Boundary terms in a cluster bound for the spinless t–V model on a chain with four-rings, hexagons and five sites per cell at n = 1/2

Spinless fermions move on an infinite one-dimensional lattice with sites A, B, C, D and E in each cell. Each cell's bonds, with the far end's cell offset in brackets, are of three types:
  α: A–B, A–D, B–C, C–D
  β: B–E, D–E
  γ: A–C(1), C–A(1)
Coordination numbers are 4 for A and C, 3 for B and D, and 2 for E.

  H = Σ_bonds [−t T_ij + V q_i q_j],

with T_ij = c†_i c_j + h.c. and q_i = n_i − ½. Here t = 1 and V = 2. There are n = 1/2 fermions per site, or 5/2 per cell, and e is the ground-state energy per site.

Take the cluster A0 B0 C0 A1 B1 C1 D1 E1 A2, with sites numbered 1 to 9 in that order. Sites are named by position, so B1 is site B of cell 1. Which equalities between the means of equivalent operators raise its lower bound on e most, once the weights of H's own terms are optimized?

Bounds are rounded outwards (lower ones down, upper ones up). Gaps and percentages come from the printed numbers.

Averaging a ground state over the lattice's symmetries keeps its energy and gives equivalent terms equal means. The equivalent sites are A ~ C and B ~ D. So if a cluster operator h has the same total coefficient, for each type of term, as one cell of H, then 5e = ⟨h⟩, which is at least the lowest level λ of h over all sectors of particle number. Particle–hole symmetry makes a chemical potential unnecessary. A cluster's means refer to the lowest state of h, or to a mixture if there are several. The cluster has the bonds α 12 23 45 47 56 67, β 58 78, γ 16 34 69. Equal weights give
  h = −(2/3)(T_12 + T_16 + T_23 + T_34 + T_45 + T_47 + T_56 + T_67 + T_69) − (T_58 + T_78) + (4/3)(q_1 q_2 + q_1 q_6 + q_2 q_3 + q_3 q_4 + q_4 q_5 + q_4 q_7 + q_5 q_6 + q_6 q_7 + q_6 q_9) + 2(q_5 q_8 + q_7 q_8),
and e ≥ −1.2181. The largest sector has 126 states. Some of the means that should agree are (uncertified)
  T_12 0.656, T_23 0.509, T_45 0.254, T_47 0.254, T_56 0.207, T_67 0.207;
  q_1 q_2 −0.191, q_2 q_3 −0.153, q_4 q_5 −0.150, q_4 q_7 −0.150, q_5 q_6 −0.134, q_6 q_7 −0.134;
  T_16 0.359, T_34 0.560, T_69 0.593;
  q_1 q_6 −0.140, q_3 q_4 −0.189, q_6 q_9 −0.212.
The optimized weights round to
  h = −0.2 T_12 − 1.4(T_45 + T_47)/2 − 2.4(T_56 + T_67)/2 − 2(T_58 + T_78)/2 − 0.89 T_16 − 0.01 T_34 − 1.1 T_69 − 0.07 q_1 q_2 − 0.32(q_4 q_5 + q_4 q_7)/2 + 8.39(q_5 q_6 + q_6 q_7)/2 + 4(q_5 q_8 + q_7 q_8)/2 + 3.13 q_1 q_6 + 0.87 q_6 q_9.
With 0, 1, 2, … fermions the lowest levels are about 4.00, −3.28, −5.574, −5.621, −5.622, −5.622, −5.621, −5.574, −3.28, 4.00. The proved minimum gives e ≥ −5.6216/5 ≥ −1.1244. A separate certificate, not shown, has less rounded coefficients, and its own minimum over all particle numbers gives −1.1242.

Upper bounds come from trial states. Uncorrelated sites, filled at random, have energy 0. A Hartree–Fock state in a doubled cell (densities that differ by up to 0.82 on equivalent sites) gives e ≤ −1.0899. Matrix-product states of bond dimension 16 and 40 give e ≤ −1.0917 and −1.0918. A gap is the distance from a lower bound to −1.0918, relative to the energy 1.0918 gained over the uncorrelated sites.

If operators F and G are equivalent in the lattice, a multiple of F − G may be added to h, and the best one forces ⟨F⟩ = ⟨G⟩. For the five types of operator whose means disagree most, among simple ones on up to three orbitals, imposing just the most violated relation gives
  T_36 − T_49, with mean 0.220: e ≥ −1.1224;
  q_1 T_24 − q_3 T_26, with mean 0.053: e ≥ −1.1239;
  q_7 q_9 − q_2 q_4, with mean 0.045: e ≥ −1.1184;
  q_9 T_46 − q_6 T_13, with mean 0.043: e ≥ −1.1208;
  q_1 q_3 − q_4 q_6, with mean 0.040: e ≥ −1.1192.
Each step below makes such trials and keeps the best, reoptimizing all coefficients. An arrow is a translation, and ~ another symmetry.
step | F | G | their sites | ⟨F⟩, ⟨G⟩ before | both after | lower bound | its rise as a share of the starting gap
1 | q_7 q_9 | q_2 q_4 | D1 A2 ~ B0 A1 | 0.170, 0.125 | 0.163 | −1.1184 | 18%
2 | q_5 q_9 | q_2 q_6 | B1 A2 ~ B0 C1 | 0.170, 0.126 | 0.151 | −1.1114 | 22%
3 | q_1 T_24 | q_3 T_26 | A0 B0 A1 ~ C0 B0 C1 | 0.048, 0.002 | 0.017 | −1.1102 | 3.7%
4 | T_36 | T_49 | C0 C1 ~ A1 A2 | −0.023, −0.220 | −0.040 | −1.1091 | 3.4%
5 | T_49 | T_14 | A1 A2 → A0 A1 | −0.040, −0.169 | −0.056 | −1.1080 | 3.4%
6 | q_2 T_68 | q_2 T_48 | B0 C1 E1 ~ B0 A1 E1 | −0.037, −0.059 | −0.044 | −1.1072 | 2.5%
7 | q_4 T_57 | q_6 T_57 | A1 B1 D1 ~ C1 B1 D1 | 0.047, 0.032 | 0.037 | −1.1053 | 5.9%
8 | T_38 | T_89 | C0 E1 ~ E1 A2 | −0.093, −0.116 | −0.105 | −1.1053 | 0%
9 | q_4 T_59 | q_4 T_15 | A1 B1 A2 ~ A1 A0 B1 | 0.028, 0.006 | 0.017 | −1.1052 | 0.3%

At step 2 the largest mismatch, 0.082 between T_36 and T_49, would have gained 0.0003, against 0.0070 for the one kept.

Optimizing the weights of H's terms imposes 16 relations and gives −1.1242. Whole families add to that:
family | more relations | lower bound | share of that gap closed
+ q_i q_j | 13 | −1.1078 | 51%
+ q_k T_ij | 67 | −1.1142 | 31%
+ T_ij | 4 | −1.1211 | 10%
+ the families on up to two orbitals together | 17 | −1.1056 | 57%
+ the families on up to three orbitals together | 84 | −1.1031 | 65%
The single families' largest mismatches at the optimized weights are q_5 q_9 0.170 against q_2 q_4 0.125; q_1 T_24 0.063 against q_3 T_26 0.010; T_36 −0.020 against T_49 −0.240.
The last row took 8 s from a warm start, and the nine chosen relations reach 90% of its gain over their starting point.

The gap 0.0113 of the best bound splits among the terms of H by the difference of their uncertified means:
term | coefficient per site | mean in the bound | in the best trial state | part of the gap
T_ij on α bonds | −0.8 | 0.2700 | 0.2621 | 0.0063
q_i q_j on α bonds | 1.6 | −0.1714 | −0.1808 | −0.0150
T_ij on β bonds | −0.4 | 0.4278 | 0.4144 | 0.0054
q_i q_j on β bonds | 0.8 | −0.1930 | −0.2005 | −0.0060
T_ij on γ bonds | −0.4 | 0.3473 | 0.2936 | 0.0215
q_i q_j on γ bonds | 0.8 | −0.1855 | −0.1866 | −0.0009

Result: −1.1031 ≤ e ≤ −1.0918, a gap of 1.0%. The lower bound comes from adding the families on up to three orbitals together, by a separate certificate that is not shown.